Stark shift of 4-cyanotoluene at 8 kV/cm

Treat 4-cyanotoluene (SMILES Cc1ccc(C#N)cc1) as a rigid rotor with principal axes a, b and c, ignoring nuclear spin and any torsion or inversion (whose tunnelling can average away a component of a real dipole). Its calculated dipole (B3LYP/def2-SVPD) is 5.35 D along the a axis and 0.03 D along the c axis. With no angular momentum about the field, a state is a function of the field's direction n = (x, y, z) in the frame (a, b, c). In GHz, with its rounded rotational constants, a coupling of 0.5034 per D·kV/cm and L = −i n×∇ on the unit sphere,

H = 5.48 L_x² + 0.972 L_y² + 0.83 L_z² − 21.5x − 0.1z.

Bound its lowest eigenvalue E, and how well 8 kV/cm orients the dipole. All claims are about this model, not about experiment.

Bounds, including derived ones and any figure marked "at least", are rounded outwards (lower ones down, upper ones up), and the field term's minimum is rounded down. Gaps and percentages come from the printed bounds.

The field term alone gives E ≥ −21.5003. To use the kinetic energy, take Barta's bound E ≥ min Hψ/ψ with ψ = exp(k·n). The linear part of this local energy is (1.802k_x − 21.5)x + (6.452k_z − 0.1)z, when k_y = 0, and the rest is −5.48(n×k)_x² − 0.972(n×k)_y² − 0.83(n×k)_z². Cancelling the linear part, with k ≈ (11.9, 0, 0.0155), proves E ≥ −139, worse than before. The better choice k = (3.1, 0, 0.009) has

Hψ/ψ ≈ −15.9138x − 0.0419z − 0.0001x² + 0.0542xz − 7.9767y² − 9.3409z².

Add 9.346(x² + y² + z² − 1), which is zero, and complete the squares:

9.346(x + 0.002902z − 0.8514)² + 1.369y² + 0.005001(z + 0.4244)² − 16.1212.

Done in exact fractions, this gives E ≥ −16.122.

From above, k = (3.45, 0, 0) has |⟨n⟩| = coth 2|k| − 1/(2|k|) = 0.8550745, with |k| = 3.450000, and energy (0.8550745/3.450000)(0.901·3.45² + 3.226·0² − 21.5·3.45 − 0.1·0). Hence E ≤ −15.726.

For a convergent ladder, keep the spherical harmonics up to J, and within the rest replace the field term by its minimum, about −21.5003. That lowers H and leaves only shell J + 1 coupled; higher shells lie above 0.83(J + 2)(J + 3) − 21.5003. At J = 0 the coupled levels solve E = −21.5²/[3(−19.70 − E)] − 0.1²/[3(−15.05 − E)], the rest of shell 1 lies at −15.19, and the bound is the least of all these.

J | lower | Ritz (upper) | gap/|E| | time
0 | −26 | 0 | 165% | 4 ms
1 | −23 | −11 | 76% | 6 ms
2 | −19.0 | −14.7 | 27% | 7 ms
3 | −16.12 | −15.57 | 3.5% | 10 ms
4 | −15.755 | −15.720 | 0.22% | 8 ms
5 | −15.7372 | −15.7356 | 0.010% | 10 ms
6 | −15.736568 | −15.736518 | 0.00032% | 10 ms
7 | −15.736552 | −15.736550 | 1.3×10⁻⁵% | 20 ms

So the exponentials miss E by 2.4% from below and 0.067% from above, and the ladder passes them at J = 3 and J = 5. Second-order perturbation theory, −(21.5²/1.802 + 0.1²/6.452)/3 = −85.5, is too low by at least 69. Harmonic libration about the field, with quanta 5.975 and 6.465, gives half their sum less 21.5003, or −15.28, too high by at least 0.45. Taken alone, the dipole along a gives [−15.737, −15.736] and the dipole along c gives [−0.00051662, −0.00051661]; their sum is not excluded.

E is concave in the field, and its slope against the relative field is −√(21.5² + 0.1²)⟨cos⟩, for the angle between dipole and field. At 7.92 and 8.08 kV/cm it is at least −15.5528 and −15.92047, against at most −15.73655 midway. So (−15.5528 + 15.73655)/0.01 ≤ √(21.5² + 0.1²)⟨cos⟩ ≤ (−15.73655 + 15.92047)/0.01, and for 4-cyanotoluene ⟨cos⟩ lies in [0.85464, 0.85544]. The last Ritz state has ⟨n⟩ = (0.855, 0, 0.002), uncertified, for a dipole along (1, 0, 0.005). The next eigenvalue of this H, 1.802 above E without a field, lies in [−5.140986, −5.140967] by the last row's matrices, which is 10.5955 to 10.5956 above it.

Gaps and ratios use the printed bounds unless stated. Intermediate decimals and uncertified values are each rounded from full precision. The comparisons with E use the table's best bounds, which are tighter than the worked exponentials'.